Barta's bound for the XY model on an 11-site fragment of the honeycomb lattice

For 11 spins 1/2, H = Σ (SᵢˣSⱼˣ + SᵢʸSⱼʸ) over 11 bonds: 1–3, 2–3, 2–5, 3–6, 4–5, 5–8, 6–7, 6–9, 7–10, 8–9, 9–11. Bound the lowest energy E with total Sᶻ = 1/2, and the step from E to the lowest energy with Sᶻ = 3/2.

Bounds are rounded outwards (lower ones down, upper ones up) unless marked “about”, and the stars' minima are rounded down. Errors and the step's range come from the printed bounds.

Rotating the sublattice {3,5,7,9} by π about z (Marshall) makes every exchange element −1/2, so E ≥ min Hψ/ψ for any ψ > 0 on the 462 configurations with 5 spins down. If a counts antiparallel bonds, ψ = 1 has Hψ/ψ = −0.5a. As a is at most 10 and averages 11×2×5×6/(11×10) = 6, −5 ≤ E ≤ −3.000.

Take ψ = tᵃ with t = 1.18. Exchanging an antiparallel bond's spins adds −½t^(the change in a) to the diagonal energy. The worst configuration at each a:
a | configurations | down spins of the worst | Hψ/ψ
10 | 4 | {3,4,5,7,9} | −½(3t⁻¹ + 2t⁻² + 3t⁻³ + 2t⁻⁴) ≥ −3.419
9 | 21 | {1,2,5,7,9} | −½(t + 2 + 3t⁻¹ + 2t⁻² + t⁻³) ≥ −3.884
8 | 56 | {2,3,4,9,10} | −½(2t + 3 + t⁻¹ + 2t⁻²) ≥ −3.822
7 | 92 | {3,4,6,9,10} | −½(t² + 3t + 2 + t⁻¹) ≥ −3.890
6 | 112 | {2,3,4,6,9} | −½(t³ + t² + 2t + 2) ≥ −3.698
5 | 95 | {1,3,4,6,9} | −½(2t³ + t² + t + 1) ≥ −3.430
4 | 62 | {1,3,6,8,9} | −½(3t³ + t²) ≥ −3.161
3 | 16 | {1,2,3,5,8} | −½(t⁴ + t³ + t²) ≥ −2.488
2 | 4 | {1…5} | −½(t⁴ + t³) ≥ −1.791
So E ≥ −3.890. Raising t worsens the row a = 7, and lowering it a = 9. Numerically, those values of a hold 27% and 16% of the true state's weight.

For comparison, a star of d bonds with Sᶻ = m has its lowest level at −Δ/4 − ½√((d+1)²/4 + (Δ² − 1)m²) if |m| ≤ (d − 1)/2, where Δ = 0 is the zz coupling. Its polarized states, at Δd/4, lie higher. H is the sum of the stars of 2 and 3 bonds around {3,5,7,9}, with the minima −½√(1.5² − 1×0.5²) and −4/4, so E ≥ −0.708 − 3×1 = −3.708.

The eigenvector certifies −3.40291 ≤ E ≤ −3.40290. Barta's and Rayleigh's bounds, each optimized, with parameters counted after symmetry and errors relative to that upper end:
  tᵃ (1 parameter): −3.887 (14%) and −3.301 (3.0%)
  a factor per bond and site (14 parameters): −3.675 (8.0%) and −3.361 (1.2%)
  + pairs at distance 2 (23 parameters): −3.511 (3.2%) and −3.3983 (0.14%)
  + all pairs (33 parameters, 0.1 s): −3.459 (1.6%) and −3.4009 (0.059%)
Rayleigh's best t is about 1.270, and at its unrounded value Barta's bound is about −4.1.

With 4 spins down, such functions give [−3.301, −3.2193]. So by them alone the step lies between −3.301 + 3.4009 = 0.0999 and −3.2193 + 3.459 = 0.2397. That sector's eigenvector certifies [−3.22808, −3.22807], and the two eigenvectors narrow the difference to [0.17482, 0.17484].